A quantum dot of 16 unit cubes in three layers

Layer 1:
· · · ·
· A B ·
· C D ·

Layer 2:
· E · ·
F G H ·
I J K L

Layer 3:
· · · ·
· M N ·
· O P ·

Layers are stacked along z, with x to the right and y up the page. Bound the lowest eigenvalue λ of the continuum −∇² in the union of A to P, with ψ = 0 on its surface. Is the seven-point finite-difference eigenvalue a bound here?

Bounds are rounded outwards (lower ones down, upper ones up). Gaps come from the printed bounds.

Enlarging the dot lowers λ, so the enclosing 4×3×3 box gives λ ≥ π²(1/16 + 1/9 + 1/9) ≥ 2.810. The ball of the same volume 16, with a radius just under 1.5632, lies lower too (Faber–Krahn), so λ ≥ π²/1.5632² ≥ 4.038. Along a wall-to-wall chord of length ℓ, the kinetic energy is at least π²/ℓ² per unit probability. Summed over the axis-parallel chords through a point, 1/ℓ² is 1/16 + 1/9 + 1/9 = 41/144 in J; 1/9 + 1/9 + 1/9 = 1/3 in G; 1/16 + 1/9 + 1/4 = 61/144 in K; 1/9 + 1/9 + 1/4 = 17/36 in H; 1/9 + 1/4 + 1/4 = 11/18 in A, B, C, D, M, N, O and P; 1/16 + 1/4 + 1 = 21/16 in I; and no less in E, F and L. So λ ≥ 41π²/144 ≥ 2.810.

A plane section, which costs at least its own lowest level (certified separately), can replace two of the chords. Each cube then pays for its section and for the chord normal to it.

normal | sections and their lower bounds | a cheapest cube | λ ≥
x | ACEGJMO 3.26; BDHKNP 3.56; FI 12.33; L 19.73 | J: 3.26 + π²/16 | 3.87
y | CDIJKLOP 3.02; ABFGHMN 3.26; E 19.73 | J: 3.02 + π²/9 | 4.11
z | EFGHIJKL 3.21; ABCD, MNOP 4.93 | G: 3.21 + π²/9 | 4.30

The inscribed 2×2×3 box ABCDGHJKMNOP gives λ ≤ 11π²/18 ≤ 6.032. A better trial state mixes the normalized ground states of two boxes, each extended by zero: u₁ on ABCDGHJKMNOP (2×2×3, level 6.032) and u₂ on FGHIJK (3×2×1, level 13.44). Where they overlap, (∫uᵢuⱼ, ∫∇uᵢ·∇uⱼ) is (0.580, 2.71) for u₁u₂. These are rounded to the safe side, and ψ = 10u₁ + u₂ has ∫ψ² ≥ 112.6 and ∫|∇ψ|² ≤ 670.84, so λ ≤ 5.958.

Hersch's method gives each shared face its own number p, and adds p∫ψ² over that face to the energy on one side and −p∫ψ² on the other, which changes nothing in total. Each cube then separates into intervals with these Robin coefficients at their ends (∞ at walls), and λ is at least the lowest cube's level. The table gives each interval's two coefficients and its ground state, with rounded constants and coordinates measured within the cube, and adds up the exact levels, each rounded down.

cube | x ends: ground state | y | z | level ≥
A | (∞, 0.2): sin(1.69x) | (0.2, ∞): sin(1.69(1−y)) | (∞, −1.1): sinh(0.553z) | 2.85 + 2.85 − 0.31 = 5.39
B | (−0.2, ∞): sin(1.43(1−x)) | (0, ∞): cos(πy/2) | (∞, −0.7): sin(0.921z) | 2.05 + 2.46 + 0.84 = 5.35
C | (∞, 0.1): sin(1.63x) | (∞, −0.2): sin(1.43y) | (∞, −0.8): sin(0.759z) | 2.66 + 2.05 + 0.57 = 5.28
D | (−0.1, ∞): sin(1.50(1−x)) | (∞, 0): sin(πy/2) | (∞, −0.8): sin(0.759z) | 2.26 + 2.46 + 0.57 = 5.29
E | (∞, ∞): sin(πx) | (−3.8, ∞): sinh(3.80(1−y)) | (∞, ∞): sin(πz) | 9.86 − 14.42 + 9.86 = 5.30
F | (∞, −2.7): sinh(2.67x) | (0.2, ∞): sin(1.69(1−y)) | (∞, ∞): sin(πz) | −7.16 + 2.85 + 9.86 = 5.55
G | (2.7, 0.3): sin(1.33x + 0.46) | (0.1, 3.8): sin(1.31(1−y) + 0.33) | (1.1, 1.1): cos(1.36z − 0.68) | 1.77 + 1.72 + 1.84 = 5.33
H | (−0.3, ∞): sin(1.35(1−x)) | (−0.1, ∞): sin(1.50(1−y)) | (0.7, 0.7): cos(1.12z − 0.56) | 1.82 + 2.26 + 1.25 = 5.33
I | (∞, −2.6): sinh(2.57x) | (∞, −0.2): sin(1.43y) | (∞, ∞): sin(πz) | −6.61 + 2.05 + 9.86 = 5.30
J | (2.6, 0.2): sin(1.27x + 0.45) | (∞, −0.1): sin(1.50y) | (0.8, 0.8): cos(1.19z − 0.59) | 1.61 + 2.26 + 1.40 = 5.27
K | (−0.2, 3.8): sin(1.11(1−x) + 0.28) | (∞, 0.1): sin(1.63y) | (0.8, 0.8): cos(1.19z − 0.59) | 1.22 + 2.66 + 1.40 = 5.28
L | (−3.8, ∞): sinh(3.80(1−x)) | (∞, ∞): sin(πy) | (∞, ∞): sin(πz) | −14.42 + 9.86 + 9.86 = 5.30
M | (∞, 0.2): sin(1.69x) | (0.2, ∞): sin(1.69(1−y)) | (−1.1, ∞): sinh(0.553(1−z)) | 2.85 + 2.85 − 0.31 = 5.39
N | (−0.2, ∞): sin(1.43(1−x)) | (0, ∞): cos(πy/2) | (−0.7, ∞): sin(0.921(1−z)) | 2.05 + 2.46 + 0.84 = 5.35
O | (∞, 0.1): sin(1.63x) | (∞, −0.2): sin(1.43y) | (−0.8, ∞): sin(0.759(1−z)) | 2.66 + 2.05 + 0.57 = 5.28
P | (−0.1, ∞): sin(1.50(1−x)) | (∞, 0): sin(πy/2) | (−0.8, ∞): sin(0.759(1−z)) | 2.26 + 2.46 + 0.57 = 5.29

Hence λ ≥ 5.27, set by J, which beats the planes' 4.30. Subdividing tightens this. Each row below uses the optimal p on its grid for the lower bound, and Rayleigh–Ritz with piecewise triquadratic functions for the upper one. Graded parts grow as 1:3:5 from both ends.

parts per side | numbers p | functions | lower | upper | gap/upper | time
1 | 25 | 55 | 5.33 | 5.67 | 6.0% | 9 ms
2 equal | 292 | 695 | 5.40 | 5.61 | 3.7% | 40 ms
4 equal | 2704 | 6799 | 5.48 | 5.59 | 2.0% | 0.7 s
4 graded | 2704 | 6799 | 5.513 | 5.579 | 1.2% | 0.7 s
6 graded | 9540 | 24455 | 5.541 | 5.575 | 0.61% | 8.6 s

On a box, the seven-point Laplacian always underestimates λ. On this region it gives, in floating point:

spacing | inner points | eigenvalue | verdict
1/2 | 55 | 5.582 | too high
1/3 | 254 | 5.635 | too high
1/4 | 695 | 5.636 | too high
1/6 | 2687 | 5.622 | too high
1/8 | 6799 | 5.610 | too high

So it is not a lower bound here.